Lehmann's bounds on four ¹A₁ levels of H₅³⁺ (twisted bow tie, R = 1.25 bohr)

Two electrons move in the continuum around fixed nuclei: the equilateral triangles H(1)–H(2)–H(3) and H(1)–H(4)–H(5), of side R, point in opposite directions from H(1), in perpendicular planes, where R = 1.25. In atomic units Ĥ = h₁ + h₂ + 1/r₁₂, with h = −∇²/2 − 1/r_H(1) − 1/r_H(2) − 1/r_H(3) − 1/r_H(4) − 1/r_H(5). Energies omit the nuclear repulsion, 6·1/1.25 + 4·1/2.339 ≈ 6.510. The point group is D2d, with H(1) at (0, 0, 0) and H(2) at (0.44, −0.44, 1.08) and the others placed by symmetry. In the sector ¹A₁ (totally symmetric), the levels are E₀ ≤ E₁ ≤ …, with each multiplet counted once. Enclose the lowest few together.

Energy bounds are rounded outwards (lower ones and ρ down, upper ones up), and certified gaps are rounded up. Heights above E₀ and their percentages come from the printed bounds.

The states of h below −0.56 are counted by the eigenvalues above 1 of its Birman–Schwinger kernel. Expanding that in 1425 Sturmians, with a bound on the rest, shows that eigenvalue number 31 is at most 0.973, so there are only 30: 7×a₁ + 6×b₂ + 7×e + 2×b₁ + a₂. Gaussian orbitals |i⟩ approximate those, and e + 2×a₁ + 2×b₂ + b₁ more allow for correlation. Bounds on their residuals prove h ≥ Σ eᵢ|i⟩⟨i| − 0.56(1 − P), where P projects on all 37. These are the main ones used below, with their radius about the centre of charge, their mean inverse distance from each kind of centre (which shows where they sit) and their e:

orbital | √⟨r²⟩ | ⟨1/r_H(1)⟩ | ⟨1/r_H(2)⟩ | e
1a₁ | 1.11 | 1.34 | 0.82 | −3.526
1b₂ | 1.53 | 0.79 | 0.85 | −2.696
2a₁ | 2.11 | 0.87 | 0.61 | −1.746
3a₁ | 2.5 | 0.50 | 0.48 | −1.408
4a₁ | 4.1 | 0.43 | 0.34 | −0.934
5a₁ | 4.3 | 0.30 | 0.30 | −0.788
6a₁ | 4.3 | 0.30 | 0.30 | −0.778

Without repulsion a configuration has its bare energy, the sum of its e. A state with an electron outside P is only known to lie above −3.526 − 0.56 = −4.086, a ceiling on every bound from these orbitals. Bazley's projection restores part of the repulsion: by Cauchy–Schwarz, 1/r₁₂ is at least the operator that is (Q r₁₂ Q)⁻¹ on a set Q of configurations and 0 elsewhere, so that replacement lowers every level.

Alone in Q, a configuration is lifted by 1/⟨r₁₂⟩, which is less than its true ⟨1/r₁₂⟩, while the others stay at their bare energies. The lowest few are:

sector | configuration | bare | ⟨r₁₂⟩ | bare + 1/⟨r₁₂⟩ | ⟨1/r₁₂⟩
¹A₁ | (1a₁)² | −3.526 − 3.526 = −7.052 | 1.436 | −6.36 | 0.909
¹A₁ | (1b₂)² | −2.696 − 2.696 = −5.392 | 1.957 | −4.88 | 0.714
¹A₁ | 1a₁ 2a₁ | −3.526 − 1.746 = −5.272 | 2.113 | −4.80 | 0.723
¹A₁ | 1a₁ 3a₁ | −3.526 − 1.408 = −4.934 | 2.517 | −4.54 | 0.504
¹A₁ | 1a₁ 4a₁ | −3.526 − 0.934 = −4.460 | 3.951 | −4.21 | 0.366
¹A₁ | 1a₁ 5a₁ | −3.526 − 0.788 = −4.314 | 4.120 | −4.07 | 0.301
¹A₁ | 1a₁ 6a₁ | −3.526 − 0.778 = −4.304 | 4.158 | −4.06 | 0.298

That projection supplies a ρ ≤ Eₙ. Take the lowest n Ritz functions ψ of K correlated Gaussians, with upper bounds λ and residuals r = (Ĥ − λ)ψ. If their matrix of (Ĥ − x)(Ĥ − ρ) has k negative eigenvalues, then at least k levels lie between x and ρ, so Eₙ₋ₖ > x. That is Lehmann's bound. Even with half its kinetic energy, h is certified to stay above −4.4. So with T the electrons' kinetic energy and any s > 0, Ĥ + c ≥ (T + s)/2 for c = 8.8 + s/2. Dividing the product by Ĥ + c gives a weighted bound, in which (ρ + c)μ takes the place of ‖r‖² when x is near λ, for a certified μ ≥ 2⟨r|(T + s)⁻¹|r⟩. For comparison, "one by one" estimates the gap from applying that to single functions from the top down, each taking as its ρ the better of the result for the level above and Bazley's bound on it.

¹A₁ has 9·10/2 (a₁⊗a₁) + 8·9/2 (b₂⊗b₂) + 8·9/2 (e⊗e) + 3·4/2 (b₁⊗b₁) + 1·2/2 (a₂⊗a₂) = 124 configurations. With Q made from the lowest orbitals:

orbitals | size of Q | E₀ ≥ | E₁ ≥ | E₂ ≥ | E₃ ≥ | E₄ ≥
1 | 1 | −6.356 | −5.392 | −5.272 | −4.934 | −4.460
2 | 2 | −6.338 | −5.272 | −4.934 | −4.851 | −4.460
4 | 3 | −6.327 | −5.272 | −4.934 | −4.850 | −4.460
5 | 5 | −6.303 | −4.934 | −4.876 | −4.690 | −4.460
8 | 10 | −6.300 | −4.871 | −4.693 | −4.502 | −4.460
11 | 16 | −6.298 | −4.859 | −4.693 | −4.501 | −4.460
17 | 31 | −6.290 | −4.853 | −4.676 | −4.494 | −4.314
30 | 81 | −6.286 | −4.847 | −4.671 | −4.485 | −4.164
34 | 104 | −6.280 | −4.838 | −4.667 | −4.472 | −4.163
37 | 124 | −6.267 | −4.823 | −4.649 | −4.472 | −4.145

Take n = 4, ρ = −4.145, s = 2 and c = 9.8. In brackets is each Ritz value's gap to its weighted lower bound, with both rounded outwards:

K | λ₀ | λ₁ | λ₂ | λ₃ | seconds
4 | −6.102 (1.758) | −4.647 (2.056) | −4.496 (1.964) | −4.269 (2.035) | 0.6
8 | −6.196 (0.625) | −4.747 (1.649) | −4.534 (1.552) | −4.342 (1.076) | 1.2
16 | −6.217 (0.084) | −4.776 (0.825) | −4.595 (0.538) | −4.401 (0.625) | 3.0
32 | −6.227 (0.020) | −4.789 (0.088) | −4.614 (0.122) | −4.432 (0.238) | 9.0
64 | −6.2298 (0.0035) | −4.793 (0.017) | −4.618 (0.021) | −4.438 (0.050) | 29
128 | −6.23027 (0.00053) | −4.7943 (0.0024) | −4.6192 (0.0031) | −4.4391 (0.0075) | 98

At K = 128, the certified gaps compare with the estimates from the matrix's diagonal alone:

level | ‖r‖²/(ρ − λ) | unweighted gap | μ(ρ + c)/(ρ − λ) | weighted gap | one by one
E₀ | 0.136/2.08527 ≈ 0.065 | 0.067 | 0.000191·5.655/2.08527 ≈ 0.00052 | 0.00053 | 0.00067
E₁ | 0.137/0.6493 ≈ 0.21 | 0.22 | 0.000266·5.655/0.6493 ≈ 0.0023 | 0.0024 | 0.0082
E₂ | 0.117/0.4742 ≈ 0.25 | 0.30 | 0.000247·5.655/0.4742 ≈ 0.0029 | 0.0031 | 0.0077
E₃ | 0.134/0.2941 ≈ 0.46 | 0.41 | 0.000384·5.655/0.2941 ≈ 0.0074 | 0.0075 | 0.0074

level | leading configurations (uncertified) | best enclosure | height above E₀
E₀ | (1a₁)² 96% | [−6.23080, −6.23027] | —
E₁ | (1b₂)² 71%, 1a₁ 2a₁ 18% | [−4.7967, −4.7943] | [1.43357, 1.43650] (±0.10%)
E₂ | 1a₁ 2a₁ 60%, 1a₁ 3a₁ 17% | [−4.6223, −4.6192] | [1.60797, 1.61160] (±0.11%)
E₃ | 1a₁ 3a₁ 71%, (1b₂)² 11% | [−4.4466, −4.4391] | [1.78367, 1.79170] (±0.22%)